A copper complex with 3 nuclei, in a field

An electron spin 1/2 has H = 40 Sᶻ + Σ A S·I (model values, MHz) with 1 × ⁶³Cu (I = 3/2, A = 15) and 2 × ¹⁴N (I = 1, A = −8). Bound the lowest energy E at M = Sᶻ + Σ Iᶻ = −2 and 0.

Bounds are rounded outwards (lower ones down, upper ones up), and the pieces' minima and the coefficients in Hψ/ψ are rounded down. Gains and percentages come from the printed bounds.

A star of bonds has no sign problem, so by Perron–Frobenius each group's total spin K is maximal in the lowest state, K = (3/2, 2). Give each a piece A S·K + βSᶻ − μm, with m = Sᶻ + Kᶻ. These sum to H − μM if Σβ = 40 + μ, and then E ≥ μM + the sum of their minima. Their lower Breit–Rabi levels are −A/4 − μm − ½√(A²(K+½)² + 2Aβm + β²), or AK/2 ± β/2 − μm in the stretched states m = ±(K+½). With μ = 0, β = (40, 0) gives E ≥ −34.164 − 8.000 = −42.164 at every M.

Barta's bound is E ≥ min Hψ/ψ for any ψ > 0, with the off-diagonal elements made negative. View a group as 2K qubits with n up, and take ψ = Π zⁿ. To the diagonal energy, flip-flops add −Σ|A|z(2K − n)/2 with the electron up, and −Σ|A|n/(2z) with it down.

M = −2. The basis state Sᶻ = −1/2, Kᶻ = (1/2, −2) gives E ≤ −(40 + 15×1/2 + 8×2)/2 = −31.75. With μ = −7 the minima are:
  A = 15, β = 50, at m = 0: −3.75 − ½√(30² + 50²) ≥ −32.905
  A = −8, β = −17, at m = −5/2 (stretched): −8 + 8.5 − 17.5 ≥ −17.000
So E ≥ −32.905 − 17.000 + 14 = −35.905. With z = (2.15, 0.267), Hψ/ψ is at least:
  electron up, Σn = 1: −35.897 + 23.625n₁ − 2.932n₂, least at (0, 1): −38.829
  electron down, Σn = 2: −16.75 − 10.989n₁ − 10.982n₂, least at (2, 0): −38.728
So E ≥ −38.829 by Barta. Diagonalizing 5 states certifies [−35.8620, −35.8619], with ⟨Kᶻ⟩ ≈ (0.40, −1.97).

M = 0. The basis state Sᶻ = −1/2, Kᶻ = (3/2, −1) gives E ≤ −(40 + 15×3/2 + 8×1)/2 = −35.25. With μ = 2 the minima are:
  A = 15, β = 27.5, at m = 1: −3.75 − 2 − ½√(30² + 825 + 27.5²) ≥ −30.657
  A = −8, β = 14.5, at m = −3/2: 2 + 3 − ½√(20² + 348 + 14.5²) ≥ −10.478
So E ≥ −30.657 − 10.478 = −41.135. With z = (2, 2), Hψ/ψ is at least:
  electron up, Σn = 3: −60.25 + 22.5n₁ + 4n₂, least at (0, 3): −48.25
  electron down, Σn = 4: −16.75 − 11.25n₁ + 2n₂, least at (3, 1): −48.5
So E ≥ −48.5 by Barta. Diagonalizing 8 states certifies [−38.9844, −38.9843], with ⟨Kᶻ⟩ ≈ (1.41, −0.97).

Each bound's distance from the upper end of E's enclosure, relative to that end's gain below the basis state. The last two bounds optimize a log ψ that is quadratic in the n's:
M | gain | pieces | Barta | quadratic, lower | quadratic, upper
−2 | 4.1119 | 1.0% | 72% | −35.8620 (<0.01%) | −35.8619 (<0.01%)
0 | 3.7343 | 58% | 255% | −39.97 (26%) | −38.9763 (0.21%)